Conditions for an energy difference from 2-RDM bounds: one C=S bond and one C–C π bond of the molecule C=C(Cl)C=S

The molecule C₃H₃ClS (SMILES C=C(Cl)C=S, with its heavy atoms numbered from the left). Bond lengths in Å: C1–C2 1.34; C4–S 1.62. We keep 6 electrons in 6 delocalized RHF/6-31G* orbitals, named by their main parts, and freeze the other 48. Filled in the mean field: 1 = σ(C4–S), 2 = π(C1–C2) + π(C4–S), 3 = π(C1–C2) − π(C4–S). Empty: 4 = π*(C4–S) − π*(C1–C2), 5 = π*(C4–S) + π*(C1–C2), 6 = σ*(C4–S).

H = Σ h_pq E_pq + ½ Σ (pq|rs)(E_pq E_rs − δ_qr E_ps), where E_pq = a_p†a_q + b_p†b_q, and a and b annihilate up and down electrons. Our bounds are for this finite model, defined by these rounded integrals, with h_pq = h_qp, (pq|rs) = (qp|rs) = (rs|pq) and all others zero. Repulsion integrals under 12 were replaced by their mean field. All energies are in millihartree.
h11 = −2900, h22 = −2020, h33 = −1881, h44 = −1806, h55 = −1549, h66 = −1799, h16 = −133, h23 = 159, h24 = −204, h25 = −43, h34 = −6, h35 = 137, h45 = −219
(11|11) = 696, (11|22) = 339, (11|33) = 352, (11|44) = 377, (11|55) = 304, (11|66) = 565, (22|22) = 353, (22|33) = 307, (22|44) = 322, (22|55) = 368, (22|66) = 310, (33|33) = 318, (33|44) = 310, (33|55) = 307, (33|66) = 330, (44|44) = 348, (44|55) = 328, (44|66) = 359, (55|55) = 420, (55|66) = 283, (66|66) = 519
(12|12) = 22, (13|13) = 28, (14|14) = 13, (16|16) = 122, (23|23) = 98, (24|24) = 72, (25|25) = 69, (34|34) = 70, (35|35) = 61, (36|36) = 15, (45|45) = 99, (46|46) = 20
(11|16) = 58, (11|23) = −107, (11|24) = 59, (11|25) = 31, (11|34) = 17, (11|35) = −39, (11|45) = 110, (22|16) = 38, (22|23) = 30, (22|24) = 39, (22|25) = −19, (22|34) = −26, (22|35) = −40, (33|34) = 12, (44|16) = 38, (44|23) = −21, (44|24) = 31, (44|25) = 26, (44|34) = −18, (44|35) = −12, (44|45) = 34, (55|16) = 51, (55|23) = 70, (55|24) = 35, (55|25) = −24, (55|34) = −51, (55|35) = −42, (55|45) = −41, (66|16) = 38, (66|23) = −96, (66|24) = 45, (66|25) = 22, (66|34) = 30, (66|35) = −27, (66|45) = 103
(12|13) = −24, (12|46) = 19, (12|56) = 12, (13|46) = −21, (13|56) = −13, (16|24) = 57, (16|25) = 23, (16|34) = −51, (16|35) = −38, (16|45) = 23, (23|24) = −13, (23|25) = −23, (23|34) = −47, (23|45) = −84, (24|34) = −17, (24|35) = −58, (24|45) = 46, (25|34) = −34, (25|35) = 33, (25|45) = 14, (34|45) = 31, (35|45) = −28, (46|56) = 13

Let Δ be the energy of the lowest triplet with 6 electrons less that of the lowest singlet with 6, which is a spin gap within these orbitals. The difference of two lower bounds only estimates Δ. A rigorous window takes each lower bound against the other state's upper bound, so its width is the sum of the two gaps. Which conditions narrow it? The variational 2-RDM (two-electron reduced density matrix) lower bound, or bootstrap, is a semidefinite program. Its unknowns are the one- and two-body moments (expectation values), and it minimizes ⟨H⟩ under conditions that the true state meets. The moments that it finds, the minimizer, need not be those of any state. They can be taken real, and averaged over spin rotations and the changes of orbitals' signs that leave H unchanged. For an open shell, averaging over rotations makes the program smaller but the bound weaker. We start with the sum rules ⟨N⟩ = 6, ⟨E_pq N⟩ = 6⟨E_pq⟩ and ⟨S²⟩ = 0 for the singlet, or ⟨N⟩ = 6, ⟨E_pq N⟩ = 6⟨E_pq⟩ and ⟨S²⟩ = 2 for the triplet, and with ⟨O†O⟩ ≥ 0 for every O that removes two electrons (the P condition), adds two (Q) or moves one (G). At each step we try further conditions, going on to larger ones, up to a limit, if none gains much. We shortlist them by their results, and from that list keep for both states the cheapest that narrows the window at least three quarters as much as the best. Where a cost differs between the states we give the larger.

For orbital 1, say, n1 = E11, m1 = 2 − n1, q1 = n1 − 1, S1 is its spin, and z1, s1 and d1 project on zero, single and double occupation. Numbers are computed in floating point unless they are called proved. Proved bounds are rounded outwards. Unproved energies and gains can be off by 1 in their last digit, as we round them so that they add up. Working uses the printed numbers, an expectation value given without working uses the unrounded moments, and a 0 may be a small number rounded.

The upper bounds come from trial states. Their main configurations are given as the number of electrons in each orbital, with their weights rounded down.
With 6 electrons, the lowest singlet eigenvector is at −8613.484, with 222000 90.1%, 220200 2.7%, 211110 2.5%, 221100 0.71%, 202020 0.61%, 202200 0.61%.
With 6 electrons, the lowest triplet eigenvector is at −8492.742, with 221100 85.8%, 212010 5.9%, 212100 1.5%, 210210 1.0%, 211110 1.0%, 201120 1.0%.
They put Δ at 120.742.

Step 1. P, Q and G leave gaps of 4.379 and 13.943. So the difference of the two lower bounds has an error of −9.564, and the window on Δ has width 18.322.

We look at the singlet. We show a few of the moments, rounded, in units of 10⁻⁴. We mostly pick ones that differ a lot from the trial state's, or that a test below depends on.
moment | meaning | trial state | minimizer
m1n6 | holes in σ(C4–S) times electrons in σ*(C4–S) | 246 | 291
m3n6 | holes in orbital 3 times electrons in σ*(C4–S) | 82 | 151
S2·S3 | spin correlation of orbital 2 and orbital 3 | −204 | −140
S3·S4 | spin correlation of orbital 3 and orbital 4 | −31 | 6
S4·S5 | spin correlation of orbital 4 and orbital 5 | −165 | −103
E43² | a pair from orbital 3 to orbital 4 | −3207 | −3501
E52² | a pair from orbital 2 to orbital 5 | −1641 | −1921
Against the trial state, the minimizer changes the terms of H that move no electrons by +3.25. Among the others, it saves most on moving a pair from orbital 3 to orbital 4 (−2.05), then a pair from orbital 2 to orbital 5 (−1.93), then a pair from orbital 2 to orbital 4 (−1.59).
With K = n4 + n5 + n6 electrons excited, ⟨K(K − 1)⟩/⟨K⟩ would be 1 for double excitations alone. It is 1.05 in the trial state and 1.42 in the minimizer, whose excitations come in larger bunches.

To find the numbered tests, we scan thousands of simple inequalities at the minimizer, and pick a few that it breaks, favouring short ones with a large estimated gain. For contrast, we sometimes add one that it meets.

(1) An odd number of electrons in σ(C4–S), orbital 3 and σ*(C4–S) leaves a net spin. With Y = m1 + m3 − n6 − 1 and T = S1 + S3 + S6, Y + 2Tz is odd, so its square is at least 1, and averaging over rotations gives 3Y² + 4T² ≥ 3.
⟨Y²⟩ = ⟨1 − m1 − m3 + 3 n6 + 2 z1 + 2 z3 + 2 d6 + 2 m1m3 − 2 m1n6 − 2 m3n6⟩ = 10000 − 203 − 1195 + 3(205) + 2(41) + 2(407) + 2(48) + 2(106) − 2(291) − 2(151) = 9537
⟨T²⟩ = ⟨¾ s1 + ¾ s3 + ¾ s6 + 2 S1·S3 + 2 S1·S6 + 2 S3·S6⟩ = ¾(120) + ¾(381) + ¾(109) + 2(−29) + 2(−85) + 2(22) = 273.5
⟨3Y² + 4T² − 3⟩ = 3(9537) + 4(273.5) − 30000 = −295, which is impossible. The trial state gives 2.1.

We look at the triplet.
moment | meaning | trial state | minimizer
q3 | excess electrons in orbital 3 | 578 | 1265
q4 | excess electrons in orbital 4 | −460 | −1145
m1n6 | holes in σ(C4–S) times electrons in σ*(C4–S) | 226 | 423
S2·S6 | spin correlation of orbital 2 and σ*(C4–S) | 1 | 57
E42E53 | electrons from orbital 2 to orbital 4 and from orbital 3 to orbital 5 | 1227 | 1739
Against the trial state, the minimizer changes the terms of H that move no electrons by +3.18. Among the others, it saves most on moving two electrons from orbitals 2 and 3 to orbitals 4 and 5 (−7.39), then a pair from orbital 2 to orbital 5 (−5.52), then a pair from σ(C4–S) to σ*(C4–S) (−5.21).

(2) X = n6 − m1, the electrons in σ(C4–S) and σ*(C4–S) less 2, takes integer values, so X² ≥ X.
⟨X⟩ = ⟨n6 − m1⟩ = 280 − 256 = 24
⟨X²⟩ = ⟨m1 + n6 + 2 z1 + 2 d6 − 2 m1n6⟩ = 256 + 280 + 2(71) + 2(85) − 2(423) = 2
⟨½X(X − 1)⟩ = ½(2) − ½(24) = −11, which is impossible. The trial state gives 0.1.

(3) An orbital that is empty or doubly occupied acts as a spin ½ (Anderson's pseudospin), which adding a pair flips. W = ¼[(n1 − 1)(n3 − 1) + (E13² + E31²)] is a product of the pseudospins of σ(C4–S) and orbital 3. It is ¼ or −¾ if neither is singly occupied, and otherwise 0. So W ≤ ¼(1 − s3).
⟨¼(1 − s3) − W⟩ = ⟨¼ − ¼ q3 − ¼ s3 + ¼ m1q3 − ½ E31²⟩ = 2500 − ¼(1265) − ¼(8555) + ¼(45) − ½(29) ≈ 42, so it holds. The trial state gives 106.

(4) The spin of orbital 2 can couple to σ*(C4–S) only while that holds one electron, and S2·S6 is −¾ in a singlet and ¼ in a triplet. So S2·S6 ≤ ¼ s6.
⟨¼ s6 − S2·S6⟩ = ¼(110) − 57 = −29.5, which is impossible. The trial state gives 17.6. Mixing in 29.5/47.1 ≈ 63% of the trial state would repair it, so alone it can close at most that much of the gap.

Erdahl's T1 condition is ⟨O†O + OO†⟩ ≥ 0 for any sum O of products of three annihilators. The three-body terms cancel. T2 is like T1, but for products of a creator followed by two annihilators. Braces limit O to some orbitals. Three sets in braces give the orbitals for each of O's three factors. Doublet or quartet limits O to that spin. We can ask that a few orbitals have a positive reduced density matrix, with only the electron numbers and spins that the other orbitals can complete. Its higher moments are new unknowns, shared with any other condition on those orbitals.
A condition's cost is its number of Lagrange multipliers: one for an equation or inequality, and r(r + 1)/2 for each spin block with r rows, which makes 2034 for P, Q and G. Its gain is the rise in the bound when we add it and solve again.
To search for good orbitals for a type of condition, we estimate the gains of many choices for one state, solve with up to three of the most promising, and list the best for that state. Other candidates may just take the orbitals of a numbered test. In all we solve with 21 conditions, and list 13.
condition | cost | singlet's gain | triplet's gain | error | width
(1) alone | 1 | 0.089 | 0.000 | −9.653 | 18.233
(4) alone | 1 | 0.000 | 0.182 | −9.382 | 18.140
density matrix of {1,6} | 15 | 0.045 | 0.131 | −9.478 | 18.146
density matrix of {2,6} | 15 | 0.000 | 0.182 | −9.382 | 18.140
density matrix of {3,6} | 15 | 0.000 | 0.230 | −9.334 | 18.092
(2) for every choice of orbitals | 15 | 0.000 | 0.105 | −9.459 | 18.217
(1) for every choice of orbitals | 20 | 0.112 | 0.000 | −9.676 | 18.210
T2 on {2,5}†{3,4}{3,4} | 39 | 0.000 | 0.372 | −9.192 | 17.950
T2 on {2,3,4,5}†{5}{2,3} | 172 | 0.940 | 0.767 | −9.737 | 16.615
T1 on {2,3,4,5} | 220 | 2.409 | 6.637 | −5.336 | 9.276
quartet T2 on {1,2,3,5,6}†{1,5,6}{2,5,6} | 465 | 0.068 | 0.016 | −9.616 | 18.238
T2 on {2,3,4,5}†{3,4}{4,5} | 484 | 0.983 | 2.019 | −8.528 | 15.320
T1 on {4,6}{1,2,5}{1,3,4} | 587 | 0.614 | 5.020 | −5.158 | 12.688
We keep T1 on {2,3,4,5}, and the gaps become 1.970 and 7.306.

Step 2. The triplet has the larger gap.
moment | meaning | trial state | minimizer
d6 | σ*(C4–S) doubly occupied | 38 | 87
q3 | excess electrons in orbital 3 | 578 | 999
q4 | excess electrons in orbital 4 | −460 | −866
S3·S6 | spin correlation of orbital 3 and σ*(C4–S) | 1 | 50
E61² | a pair from σ(C4–S) to σ*(C4–S) | −1217 | −1650

The negative eigenvalues of the whole T1 matrix, over spin orbitals, add up to −819 in those units, with most weight on products of the orbitals 136 (17%), 156 (15%), 146 (15%) and 126 (14%). Those of T2 add up to −2312, led by 3†16 (6%), 2†16 (6%), 4†16 (6%) and 5†16 (5%).

(5) An odd number of electrons in orbital 2 leaves a net spin. With Y = m2 − 1 and T = 2 S1 − S2 + 2 S6, Y + 2Tz is odd, so 3Y² + 4T² ≥ 3.
⟨Y²⟩ = ⟨1 − m2 + 2 z2⟩ = 10000 − 1391 + 2(156) = 8921
⟨T²⟩ = ⟨3 s1 + ¾ s2 + 3 s6 − 4 S1·S2 + 8 S1·S6 − 4 S2·S6⟩ = 3(111) + ¾(1080) + 3(101) − 4(37) + 8(−66) − 4(53) = 558
⟨3Y² + 4T² − 3⟩ = 3(8921) + 4(558) − 30000 = −1005, which is impossible. The trial state gives 416. So alone it can close at most 1005/1421 ≈ 71% of the gap.

(6) W = S1·S6 − 3 S3·S6 vanishes unless σ*(C4–S) has an unpaired electron. If only orbital 1 has one too, W ≥ −¾, and if only 3 has, W ≥ −¾. If both have, W is −½ in the quartet and ½ ± ½√13 in the doublets. So, rounding down, W ≥ −(11/8) s6.
⟨(11/8) s6 + S1·S6 − 3 S3·S6⟩ = (11/8)(101) + (−66) − 3(50) ≈ −77, which is impossible. The trial state gives 57.

We solve with 12 conditions, and list 7.
condition | cost | singlet's gain | triplet's gain | error | width
(5) alone | 1 | 0.000 | 0.664 | −4.672 | 8.612
density matrix of {1,2,6} | 105 | 0.069 | 1.015 | −4.390 | 8.192
(6) for every choice of orbitals | 120 | 0.001 | 0.772 | −4.565 | 8.503
T2 on {2,3,4,5}†{1,6}{1,6} | 146 | 0.162 | 3.820 | −1.678 | 5.294
T1 on {1,3,4,6} | 220 | 0.193 | 2.542 | −2.987 | 6.541
density matrices of {1,2,6}, {1,3,6} and {1,4,6} | 315 | 0.400 | 2.743 | −2.993 | 6.133
quartet T2 on {1,2,4,5,6}†{1,5,6}{2,5,6} | 465 | 0.181 | 0.064 | −5.453 | 9.031
We keep T2 on {2,3,4,5}†{1,6}{1,6}, and the gaps become 1.808 and 3.486.

Step 3. The triplet has the larger gap.
moment | meaning | trial state | minimizer
d6 | σ*(C4–S) doubly occupied | 38 | 66
m1q3 | holes in σ(C4–S) times excess electrons in orbital 3 | 13 | 119
m1q4 | holes in σ(C4–S) times excess electrons in orbital 4 | 0 | −79
S1·S6 | spin correlation of σ(C4–S) and σ*(C4–S) | −44 | −55
E61E42 | electrons from σ(C4–S) to σ*(C4–S) and from orbital 2 to orbital 4 | −627 | −781

(7) W = 3 S1·S6 − S3·S6 vanishes unless σ*(C4–S) has an unpaired electron. If only orbital 1 has one too, W ≥ −9/4, and if only 3 has, W ≥ −¼. If both have, W is ½ in the quartet and −½ ± ½√13 in the doublets. So, rounding down, W ≥ −(19/8) s6.
⟨(19/8) s6 + 3 S1·S6 − S3·S6⟩ = (19/8)(61) + 3(−55) − 5 ≈ −25.1, which is impossible. The trial state gives 47. So alone it can close at most 25.1/72.1 ≈ 35% of the gap.

(8) The spin of σ(C4–S) can couple to σ*(C4–S) only while that holds one electron. So S1·S6 ≥ −¾ s6.
⟨¾ s6 + S1·S6⟩ = ¾(61) + (−55) = −9.25, which is impossible. The trial state gives 12.9. So alone it can close at most 9.25/22.15 ≈ 42% of the gap.

T2′ extends T2 by letting each of its two squares add its own single annihilators, on any of the same orbitals, to O.
We solve with 27 conditions, and list 11. From a long list like this one we also drop some at random, but never the best of all for that state.
condition | cost | singlet's gain | triplet's gain | error | width
(8) alone | 1 | 0.025 | 0.047 | −1.656 | 5.222
(7) alone | 1 | 0.013 | 0.037 | −1.654 | 5.244
T2 on {6}†{1}{6} | 4 | 0.025 | 0.047 | −1.656 | 5.222
(8) for every choice of orbitals | 30 | 0.025 | 0.047 | −1.656 | 5.222
density matrix of {1,3,6} | 105 | 0.202 | 0.148 | −1.732 | 4.944
T2 on {1,3,4,6}†{1,6}{1,3,6} | 606 | 0.228 | 0.185 | −1.721 | 4.881
density matrix of {1,3,4,6} | 860 | 0.319 | 0.589 | −1.408 | 4.386
T1 on {1,2,3,4,6} | 875 | 0.176 | 0.510 | −1.344 | 4.608
T2′ on {1,2,3,5,6}†{1,6}{1,4,6} | 1498 | 0.205 | 0.271 | −1.612 | 4.818
all of T1 | 2695 | 0.777 | 1.173 | −1.282 | 3.344
T2′ on {1,2,3,4,5,6}†{1,6}{3,4,6} | 3546 | 0.340 | 0.690 | −1.328 | 4.264
We keep all of T1, and the gaps become 1.031 and 2.313.

Step 4. The triplet has the larger gap.
moment | meaning | trial state | minimizer
s4 | orbital 4 singly occupied | 9142 | 9272
m1q4 | holes in σ(C4–S) times excess electrons in orbital 4 | 0 | −101
q4n6 | excess electrons in orbital 4 times electrons in σ*(C4–S) | 0 | −102
E42E53 | electrons from orbital 2 to orbital 4 and from orbital 3 to orbital 5 | 1227 | 1359
E61E42 | electrons from σ(C4–S) to σ*(C4–S) and from orbital 2 to orbital 4 | −627 | −714

We solve with 7 conditions, and list 4.
condition | cost | singlet's gain | triplet's gain | error | width
density matrices of {1,2,6}, {1,3,6}, {1,4,6} and {1,5,6} | 420 | 0.013 | 0.142 | −1.153 | 3.189
density matrix of {2,3,4,5} | 860 | 0.176 | 1.262 | −0.196 | 1.906
T2 on {2,4,5}†{2,3,4}{2,3,5} | 1074 | 0.010 | 0.007 | −1.285 | 3.327
quartet T2 on {1,2,3,4,5} | 1275 | 0.034 | 0.000 | −1.316 | 3.310
We keep the density matrix of {2,3,4,5}, and the gaps become 0.855 and 1.051.

For comparison, P, Q and G would leave 1.031 and 2.382 with all of T1 at a cost of 2695, or 0.103 and 2.097 with all of T2′ at a cost of 30201.

For the member of the multiplet with Sz = S, which S₊ annihilates, instead of the average over rotations, P, Q and G alone would cost 5772 and leave an energy gap of 1.237 for the triplet.

For the conditions that we kept, the Lagrange multipliers write H as a constant plus terms with nonnegative expectation values (a sum-of-squares certificate, too long to print). Rounding them and the trial states, checking in exact arithmetic and rounding the result outwards proves −8614.340 ≤ E(singlet) ≤ −8613.484 and −8493.793 ≤ E(triplet) ≤ −8492.741.
So 119.691 ≤ Δ ≤ 121.599.